Bounds from concavity in the ionic Hubbard model on the chain at n = 1

Spin-½ electrons move on an infinite one-dimensional lattice with sites A and B in each cell. Each cell's bonds, with the far end's cell offset in brackets, are A–B, B–A(1). Each site has two bonds.

  H = −Σ_bonds t T_ij + Σ_sites [(U/2) q_i² + ε q_i],

with T_ij = Σ_σ (c†_iσ c_jσ + h.c.) and q_i = n_i − 1. Here t = 1 and U = 3; ε = 1 on A; ε = −1 on B. There is n = 1 electron per site, and e is the ground-state energy per site. Let x = 1 be the size of ε. What do energy bounds at other values of x prove about w = ⟨∂H/∂x⟩ per site, in any ground state at x = 1?

Bounds on e and w are rounded outwards (lower ones down, upper ones up). Gaps come from the printed numbers.

Here w = 0.5⟨q_i on A⟩ − 0.5⟨q_i on B⟩, averaged over equivalent terms. The ground state at x = 1 is a trial state at any other x, so e(x) ≤ e(1) + (x − 1)w. A lower bound at a larger x therefore limits w from below, and one at a smaller x from above.

Lower bounds come from Anderson's argument. In a symmetry-averaged state equivalent terms have equal means, so one cell of H − μ Σ q_i has the same mean as any cluster operator h with the same total coefficient for each type of term. That mean is at least the lowest level of h over all particle numbers. The coefficients are optimized on the sites A0 B0 A1 B1, and then on A0 B0 A1 B1 A2 B2 A3, there with T_ij and S_i·S_j allowed on further pairs (S_i the spin at i), in 0.9 s a point. Sites are named by position, so B1 is site B of cell 1. Upper bounds are from matrix-product states of bond dimension up to 56. The gap between the two is given relative to the energy that the upper bound gains over uncorrelated sites, filled at random so as to minimize just the on-site terms.

At x = 1, with sites numbered from 1 as listed, the coefficients on four sites, at μ = 0, round to
  h = −0.5 T_12 − T_23 − 0.5 T_34 + 0.17 q_1² + 1.33 q_3² + 1.33 q_2² + 0.17 q_4² + 0.07 q_1 + 0.93 q_3 − 0.93 q_2 − 0.07 q_4.
With 0, 1, 2, … electrons the lowest levels are about 3.00, 0.21, −1.31, −1.67, −1.883, −1.67, −1.31, 0.21, 3.00. The proved minimum gives e ≥ −1.8830/2 = −0.9415.

At x = 2, the coefficients on four sites, at μ = 0, round to
  h = −0.5 T_12 − T_23 − 0.5 T_34 + 0.19 q_1² + 1.31 q_3² + 1.32 q_2² + 0.18 q_4² + 0.14 q_1 + 1.86 q_3 − 1.87 q_2 − 0.13 q_4.
The levels are about 3.00, −0.51, −2.11, −2.53, −2.706, −2.53, −2.10, −0.49, 3.00. The proved minimum gives e ≥ −2.7060/2 = −1.3530.

The table's other lower bounds, including all those on 7 sites, come from separate certificates that are not shown. Unless stated otherwise, what follows uses the better lower bound in each row.
x | lower bound, 4 sites | lower bound, 7 sites | upper bound | uncorrelated sites | gap
0 | −0.8145 | −0.7173 | – | – | –
0.25 | −0.8222 | −0.7249 | – | – | –
0.5 | −0.8454 | −0.7483 | −0.7187 | 0 | 4.1%
0.75 | −0.8849 | −0.7887 | – | – | –
1 | −0.9415 | −0.8483 | −0.8249 | 0 | 2.8%
1.5 | −1.1098 | −1.0309 | – | – | –
2 | −1.3530 | −1.2957 | −1.2917 | −0.5000 | 0.51%
3 | −2.0297 | −2.0061 | – | – | –
4 | −2.8638 | −2.8542 | – | – | –

The chords from x = 1 are:
  to 0: w ≤ (−0.8249 + 0.7173) ≤ −0.107
  to 0.25: w ≤ (−0.8249 + 0.7249)/0.75 ≤ −0.133
  to 0.5: w ≤ (−0.8249 + 0.7483)/0.5 ≤ −0.153
  to 0.75: w ≤ (−0.8249 + 0.7887)/0.25 ≤ −0.144
  to 1.5: w ≥ (−1.0309 + 0.8249)/0.5 ≥ −0.412
  to 2: w ≥ (−1.2957 + 0.8249) ≥ −0.471
  to 3: w ≥ (−2.0061 + 0.8249)/2 ≥ −0.591
  to 4: w ≥ (−2.8542 + 0.8249)/3 ≥ −0.677
So −0.412 ≤ w ≤ −0.153, from x = 1.5 and 0.5. The trial state has −0.306 (uncertified). With four sites the range is −0.529 to −0.010. The short chord to 0.75 is not the best, and over so small a step the gap 0.0234 amounts to 0.094 in w.

At x = 0.5 the best chords go to 1 and 0: w ≥ (−0.8483 + 0.7187)/0.5 ≥ −0.260 and w ≤ (−0.7187 + 0.7173)/0.5 ≤ −0.002, against −0.120 in the trial state.
At x = 2 the best chords go to 3 and 1.5: w ≥ (−2.0061 + 1.2917) ≥ −0.715 and w ≤ (−1.2917 + 1.0309)/0.5 ≤ −0.521, against −0.611 in the trial state.
Thus w falls by at least 0.261 from x = 0.5 to 2. Concavity also fills in the table: e(1.25) is at least the average of −0.8483 and −1.0309, so at least −0.9396, and at most −0.8249 + 0.25 × (−0.153) ≤ −0.8631.